Classical spins with compass, off-diagonal and single-ion terms on the simple cubic lattice, with J₁, K₁, Γ₂ and A

The infinite simple cubic lattice consists of the integer points (x, y, z), with metric R² = x² + y² + z². Each site has a classical unit vector S in three dimensions, and each pair of class 1 has the energy J₁ S·S′ + K₁(n·S)(n·S′) and each pair of class 2 has the energy −Γ₂ n_αn_β(S_αS′_β + S_βS′_α). For the separation (x, y, z) from S to S′, n is the shortest integer vector along it, and α, β are the axes on which n is not zero. Each site adds A S_z².

class | R² | example | pairs per site
1 | 1 | (0,0,0) to (1,0,0) | 3
2 | 2 | (0,0,0) to (1,1,0) | 6

Bound the ground-state energy per site, E₀, for (J₁, K₁, Γ₂, A) = (−2, −4, 3, −1), (3, −1, 1, 1), (−4, 6, 1, −1) and (3, −4, 2, −3).

Lower bounds given as decimals are rounded down. Gaps come from the printed bounds.

The Luttinger–Tisza method relaxes |S| = 1 on every site to ⟨|S|²⟩ = 1 on average. The energy is then a quadratic form in Fourier modes, so E₀ ≥ min λ(k), where λ is the lowest eigenvalue of Λ = ½ Σ M e^(ik·r), summed over the separations r, with M the matrix of a bond S·MS′ (and twice the single-ion matrix at r = 0). Here k·r = ux + vy + wz. The nonzero upper entries are
Λ(x,x) = J₁(cos u + cos v + cos w) + K₁ cos u
Λ(x,y) = 2Γ₂ sin u sin v
Λ(x,z) = 2Γ₂ sin u sin w
Λ(y,y) = J₁(cos u + cos v + cos w) + K₁ cos v
Λ(y,z) = 2Γ₂ sin v sin w
Λ(z,z) = J₁(cos u + cos v + cos w) + K₁ cos w + A

Symmetric points of the zone, with some exact eigenvalues, are:
k₁ = (0°, 0°, 0°): 3J₁ + K₁ (×2), 3J₁ + K₁ + A
k₂ = (180°, 0°, 0°): J₁ − K₁, J₁ + K₁, J₁ + K₁ + A
k₃ = (0°, 0°, 180°): J₁ − K₁ + A, J₁ + K₁ (×2)
k₄ = (180°, 180°, 0°): −J₁ − K₁ (×2), K₁ + A − J₁
k₅ = (180°, 0°, 180°): −J₁ − K₁, A − J₁ − K₁, K₁ − J₁
k₆ = (180°, 180°, 180°): −3J₁ − K₁ (×2), A − 3J₁ − K₁

For (−2, −4, 3, −1), the largest singular value of M is 6 in class 1 and 3 in class 2, and the single-ion term is at least −1, so term by term E₀ ≥ −3·6 − 6·3 − 1 = −37.
In floating point, λ = −11, −7, −6, −3, −2, 9 at the symmetric points. The least found is −11.2111, at k = (49.3°, 0°, 45.8°). A grid of N steps along each reciprocal period misses at most B(2π/N)²/8, where B sums bounds on Λ's second derivatives in those phases. With B = 54, the grids N = 8, 64, 8192 (refined only where needed, in interval arithmetic) have the least λ = −11.1982, −11.2085, −11.2111, and so prove E₀ ≥ −15.4, −11.274, −11.2112, in 1 s. The eigenvector there is linearly polarized.
Parallel spins along (0,0,1) have energies per site, coupling by coupling, of (−6, −4, 0, −1) and E = −11. So −11.2112 ≤ E₀ ≤ −11. Relative to the size of the upper bound, the gaps were 236% (terms) and 1.9% (Luttinger–Tisza).

For (3, −1, 1, 1), the largest singular value of M is 3 in class 1 and 1 in class 2, and the single-ion term is at least 0, so term by term E₀ ≥ −3·3 − 6·1 = −15.
Here λ = 8, 2, 2, −3, −4, −8 at the symmetric points. The least found is −8, at k₆. With B = 18, the grids N = 8, 64, 8192 each have the least λ = −8, and so prove E₀ ≥ −9.4, −8.022, −8.0001, in 0.2 s.
Collinear spins with periods (1,1,0), (1,0,1), (0,1,1), pointing along [0,1,0] at (0,0,0); [0,−1,0] at (1,0,0), have energies (−9, 1, 0, 0) and E = −8. So −8.0001 ≤ E₀ ≤ −8. The gaps were 88% (terms) and 0.0013% (Luttinger–Tisza, all from the grid and rounding).

For (−4, 6, 1, −1), the largest singular value of M is 4 in class 1 and 1 in class 2, and the single-ion term is at least −1, so term by term E₀ ≥ −3·4 − 6·1 − 1 = −19.
Here λ = −7, −10, −11, −2, −3, 5 at the symmetric points. The least found is −11, at k₃. With B = 18, the grids N = 8, 64, 8192 each have the least λ = −11, and so prove E₀ ≥ −12.4, −11.022, −11.0001, in 0.1 s.
Collinear spins with periods (1,0,0), (0,1,0), (0,0,2), pointing along [0,0,1] at (0,0,0); [0,0,−1] at (0,0,1), have energies (−4, −6, 0, −1) and E = −11. So −11.0001 ≤ E₀ ≤ −11. The gaps were 73% (terms) and 0.00091% (Luttinger–Tisza, all from the grid and rounding).

For (3, −4, 2, −3), the largest singular value of M is 3 in class 1 and 2 in class 2, and the single-ion term is at least −3, so term by term E₀ ≥ −3·3 − 6·2 − 3 = −24.
Here λ = 2, −4, −1, −10, −7, −8 at the symmetric points. The least found is −10, at k₄. With B = 27, the grids N = 8, 64, 8192 each have the least λ = −10, and so prove E₀ ≥ −12.1, −10.033, −10.0001, in 0.2 s.
Collinear spins with periods (1,1,1), (1,−1,1), (−1,1,1), pointing along [0,0,1] at (0,0,0), (0,0,1); [0,0,−1] at (1,0,0), (0,1,0), have energies (−3, −4, 0, −3) and E = −10. So −10.0001 ≤ E₀ ≤ −10. The gaps were 140% (terms) and 0.0010% (Luttinger–Tisza, all from the grid and rounding).